Two-electron density-matrix bounds for the silylperoxy radical (H₃SiOO), (9e, 7o)

The model geometry is Cs, with these bond lengths in Å: O1–O2 1.32; Si–O2 1.74; Si–H1 1.48; Si–H2, Si–H3 1.48. Angles: O1–O2–Si 108°, H1–Si–O2 104°, H2–Si–O2 108°. Dihedrals: H2–Si–O2–O1 −61°, H1–Si–O2–O1 180°. H is the Coulomb Hamiltonian of 9 electrons in the 7 natural orbitals of a ²A″ CASSCF/def2-SVP solution, with 12 inner orbitals (11 a′, 1 a″) kept full. This finite model is defined by its integrals in double precision, and its lower bounds say nothing about the continuum.

Orbitals (Cs labels; main atomic weights):
1 (a′): σ(Si–O2); O2 2p 74%, Si 3s 11%
2 (a″): π(O1–O2); O2 2p 85%, O1 2p 12%
3 (a′): σ(Si–H2, Si–H3); H2/H3 1s 52%, Si 3s 24%
4 (a″): σ(Si–H2, Si–H3); H2/H3 1s 59%, Si 3p 38%
5 (a″): π*(O1–O2); O1 2p 88%, O2 2p 12%
6 (a′): σ*(Si–H2, Si–H3); H2/H3 1s 45%, Si 3s 36%
7 (a″): σ*(Si–H2, Si–H3); Si 3p 50%, H2/H3 1s 38%, non-valence 10%

The determinant Φ with occupations |2222100⟩ and unpaired spins up lies at −440.0757 hartree. E is H's lowest doublet eigenvalue, in millihartree (mEh) from there, and −E will be called the correlation energy. How closely does each positivity condition bound E, and what does it forbid?

Energy bounds are rounded outwards (lower ones down, upper ones up). The gaps and percentages that follow come from the printed numbers, and are rounded down where marked ≥.

⟨H⟩ is linear in the one- and two-electron density matrices (the moments), so its minimum under conditions that every state obeys is a lower bound, here certified in interval arithmetic. The minimizing moments are called the optimum. With annihilators a, occupations n = a†a and their total N, ⟨B†B⟩ ≥ 0 for any linear combination B of monomials aa (D), a†a† (Q) or a†a (G). For aaa (T1) or a†aa (T2), the three-electron terms cancel in ⟨B†B + BB†⟩ ≥ 0. With S_z = S = 1/2, the sum rules are ⟨X(N↑ − 5)⟩ = ⟨X(N↓ − 4)⟩ = ⟨XS₊⟩ = 0 for X = 1 or a†a. They fix 10 ↑↑, 20 ↑↓ and 6 ↓↓ electron pairs, and 1, 6 and 3 hole pairs. The 903 distinct moments fill blocks of these sizes.
operators | A′ | A″
D, Q, ΔS_z = 0 | 25 | 24
D, Q, ΔS_z = ±1 | 9 | 12
G, ΔS_z = 0 | 50 | 48
G, ΔS_z = ±1 | 25 | 24
T1, ΔS_z = ±1/2 | 75 | 72
T1, ΔS_z = ±3/2 | 19 | 16
T2, ΔS_z = ±1/2 | 246 | 244
T2, ΔS_z = ±3/2 | 75 | 72

H couples Φ by V = 130 mEh to a function with occupations |2211111⟩ that lies Δ = 1891 above it, so those two alone reach about Δ/2 − √(V² + Δ²/4) = −8.9. Full CI (248 ²A″ functions) gives a state Ψ with the leading weights |2222100⟩ 0.981, |2211111⟩ 0.0081, |2220120⟩ 0.0040, |2202120⟩ 0.0030, |2220102⟩ 0.0023, |2202102⟩ 0.00086 and occupations 2.000, 1.999, 1.984, 1.979, 1.000, 0.023, 0.015. Ψ proves E ≤ −27.8755 and is numerically exact, so a lower bound's gap to that is its own slack. Among cheaper upper bounds, CISD (72 functions) gives −27.59, CISDT (174 functions) gives −27.64 and CISDTQ (238 functions) gives −27.8754, with excitations counted by orbital occupations.

In the ladder, Pauli caps each spin orbital at one electron. An eigenvalue is the least value of a condition's mean square over B with coefficients of norm 1, and the last column has those below −10⁻⁵ of the next two conditions, at each optimum.
conditions | E ≥ | gap | gap over −E | seconds | eigenvalues
D | −4695 | 4667.1245 | 16743% | 0.3 | Q −3.3, G −15
D+Pauli | −3777 | 3749.1245 | 13450% | 0.3 | Q −1.0, G −6.6
DQ | −41.89 | 14.0145 | 50% | 0.4 | G −0.099, T1 −0.029
DG | −29.589 | 1.7135 | 6.1% | 0.5 | Q −0.0080, T1 −0.0091
DQG | −28.360 | 0.4845 | 1.7% | 0.6 | T1 −0.00073, T2 −0.0012
DQG+T1 | −28.0252 | 0.1497 | 0.54% | 1.0 | T2 −0.00018
DQG+T2 | −27.8771 | 0.0016 | 0.0057% | 6.8 | –
DQG+T1+T2 | −27.8770 | 0.0015 | 0.0054% | 7.4 | –

D alone lets orbital 3 [σ(Si–H2, Si–H3)] hold 4.19 electrons, and Pauli closes 20% of the D gap.

The D+Pauli optimum violates Q, for example on orbital 1 [σ(Si–O2)]. For B = a†₁↑a†₁↓, B†B = (1−n₁↑)(1−n₁↓) = 1 − n₁↑ − n₁↓ + n₁↑n₁↓ has the rounded mean 0.000 in Ψ, but −0.991 in that optimum. In all, Q closes 99.6% of the D+Pauli gap. Imposing this inequality alone gives E ≥ −3451, or 8.7% of the gain from Q.

The DQ optimum violates G, for example on orbitals 6, 7 [σ*(Si–H2, Si–H3)]. Take B₁ = a†₇↑a₆↓ and B₂ = a†₆↑a₇↓.
rounded mean of | Ψ | DQ
B₁†B₁ = n₆↓(1−n₇↑) = n₆↓ − n₆↓n₇↑ | 0.007 | −0.001
B₂†B₂ = (1−n₆↑)n₇↓ = n₇↓ − n₆↑n₇↓ | 0.003 | −0.002
B₁†B₂ = a†₆↓a₇↑a†₆↑a₇↓ = −a†₆↑a†₆↓a₇↓a₇↑ | −0.005 | −0.008
The last column's −0.002 for B₂ is already impossible, and the cross term makes it worse. For B = B₁ + B₂, ⟨B†B⟩ = −0.001 − 0.002 − 2×0.008 = −0.019, against 0.000 in Ψ. In all, G closes 97% of the DQ gap. Imposing this 2×2 block alone gives E ≥ −39.59, or 17% of the gain from G. All of G on these 2 orbitals gives E ≥ −38.11, or 28% of that gain.

The DG optimum violates Q, for example on orbitals 3 [σ(Si–H2, Si–H3)] and 6 [σ*(Si–H2, Si–H3)]. Take B₁ = a†₆↑a†₆↓ and B₂ = a†₃↑a†₃↓.
rounded mean of | Ψ | DG
B₁†B₁ = (1−n₆↑)(1−n₆↓) = 1 − n₆↑ − n₆↓ + n₆↑n₆↓ | 0.9844 | 0.9856
B₂†B₂ = (1−n₃↑)(1−n₃↓) = 1 − n₃↑ − n₃↓ + n₃↑n₃↓ | 0.0040 | 0.0021
B₁†B₂ = a₆↓a₆↑a†₃↑a†₃↓ = a†₃↑a†₃↓a₆↓a₆↑ | −0.0551 | −0.0656
In the last column the cross term's size exceeds the Cauchy–Schwarz limit √(0.9856×0.0021) = 0.0455. For B = B₁ + 11B₂, ⟨B†B⟩ = 0.9856 + 121×0.0021 − 22×0.0656 = −0.2035, against 0.2562 in Ψ. In all, Q closes 72% of the DG gap. Imposing this 2×2 block alone gives E ≥ −29.562, or 2.2% of the gain from Q. All of Q on these 2 orbitals gives E ≥ −29.521, or 5.5% of that gain.

The DQG optimum violates T1, for example on orbitals 2 [π(O1–O2)], 3 [σ(Si–H2, Si–H3)] and 5 [π*(O1–O2)]. For B = a₅↓a₃↓a₂↓ (braces are anticommutators), {B†, B} = n₂↓n₃↓n₅↓ + (1−n₂↓)(1−n₃↓)(1−n₅↓) = 1 − n₂↓ − n₃↓ − n₅↓ + n₂↓n₃↓ + n₂↓n₅↓ + n₃↓n₅↓ has the rounded mean 0.0000 in Ψ, but −0.0003 in that optimum. In all, T1 closes 69% of the DQG gap. Imposing this inequality alone gives E ≥ −28.351, or 2.7% of the gain from T1. All of T1 on these 3 orbitals gives E ≥ −28.351, or 2.7% of that gain.

The DQG optimum violates T2, for example on orbitals 3, 4 [σ(Si–H2, Si–H3)] and 6, 7 [σ*(Si–H2, Si–H3)]. Take B₁ = a†₃↑a₆↓a₄↓ and B₂ = a†₄↑a₇↓a₄↓.
rounded mean of | Ψ | DQG
{B₁†, B₁} = (1−n₃↑)n₄↓n₆↓ + n₃↑(1−n₄↓)(1−n₆↓) = n₃↑ − n₃↑n₄↓ − n₃↑n₆↓ + n₄↓n₆↓ | 0.0054 | 0.0063
{B₂†, B₂} = (1−n₄↑)n₄↓n₇↓ + n₄↑(1−n₄↓)(1−n₇↓) | 0.0038 | 0.0031
{B₁†, B₂} = −[n₄↓ + (1−n₄↓)]a†₄↑a†₆↓a₇↓a₃↑ = −a†₄↑a†₆↓a₇↓a₃↑ | −0.0045 | −0.0049
In the last column the cross term's size exceeds the Cauchy–Schwarz limit √(0.0063×0.0031) = 0.0044. For B = 2B₁ + 3B₂, ⟨B†B + BB†⟩ = 4×0.0063 + 9×0.0031 − 12×0.0049 = −0.0057, against 0.0018 in Ψ. In all, T2 closes 99.7% of the DQG gap. Imposing this 2×2 block alone gives E ≥ −28.347, or 2.7% of the gain from T2. All of T2 on these 4 orbitals gives E ≥ −28.216, or 30% of that gain.

The DQG+T1 optimum violates T2, for example on orbitals 3, 4 [σ(Si–H2, Si–H3)] and 7 [σ*(Si–H2, Si–H3)]. Take B₁ = a†₇↑a₇↓a₃↓ and B₂ = a†₄↑a₄↓a₃↓.
rounded mean of | Ψ | DQG+T1
{B₁†, B₁} = n₃↓(1−n₇↑)n₇↓ + (1−n₃↓)n₇↑(1−n₇↓) = n₇↑ − n₃↓n₇↑ + n₃↓n₇↓ − n₇↑n₇↓ | 0.004447 | 0.004461
{B₂†, B₂} = n₃↓(1−n₄↑)n₄↓ + (1−n₃↓)n₄↑(1−n₄↓) | 0.000081 | 0.000024
{B₁†, B₂} = [n₃↓ + (1−n₃↓)]a†₄↑a†₇↓a₇↑a₄↓ = a†₄↑a†₇↓a₇↑a₄↓ | −0.000370 | −0.000376
In the last column the cross term's size exceeds the Cauchy–Schwarz limit √(0.004461×0.000024) = 0.000327. For B = B₁ + 9B₂, ⟨B†B + BB†⟩ = 0.004461 + 81×0.000024 − 18×0.000376 = −0.000363, against 0.004348 in Ψ. In all, T2 closes 99% of the DQG+T1 gap. Imposing this 2×2 block alone gains next to nothing. All of T2 on these 3 orbitals gains next to nothing.

The optima's moments, here and above, are uncertified. In this selection, n with no arrow counts both spins, and S is an orbital's spin.
rounded mean of | Ψ | DQG+T1+T2 | DQG+T1 | DQG | DQ
n₁ | 2.000 | 2.000 | 2.000 | 1.999 | 1.999
n₂ | 1.999 | 1.999 | 1.999 | 1.999 | 1.994
n₃ | 1.984 | 1.984 | 1.984 | 1.983 | 1.979
n₄ | 1.979 | 1.979 | 1.979 | 1.979 | 1.978
n₅ | 1.000 | 1.000 | 1.001 | 1.001 | 1.007
n₆ | 0.023 | 0.023 | 0.023 | 0.023 | 0.022
n₇ | 0.015 | 0.015 | 0.015 | 0.016 | 0.022
a†₆↑a†₆↓a₄↓a₄↑ | −0.063 | −0.063 | −0.063 | −0.061 | −0.058
a†₆↑a†₆↓a₃↓a₃↑ | −0.055 | −0.055 | −0.055 | −0.062 | −0.080
a†₇↑a†₇↓a₄↓a₄↑ | −0.048 | −0.048 | −0.049 | −0.055 | −0.077
S₃·S₄ | −0.006 | −0.006 | −0.006 | −0.005 | −0.003

So −27.8770 ≤ E ≤ −27.8755. CISD provably holds at least 27.59/28.360 ≥ 97.2% of the correlation energy by DQG, and 27.59/27.8770 ≥ 98.9% by DQG+T1+T2.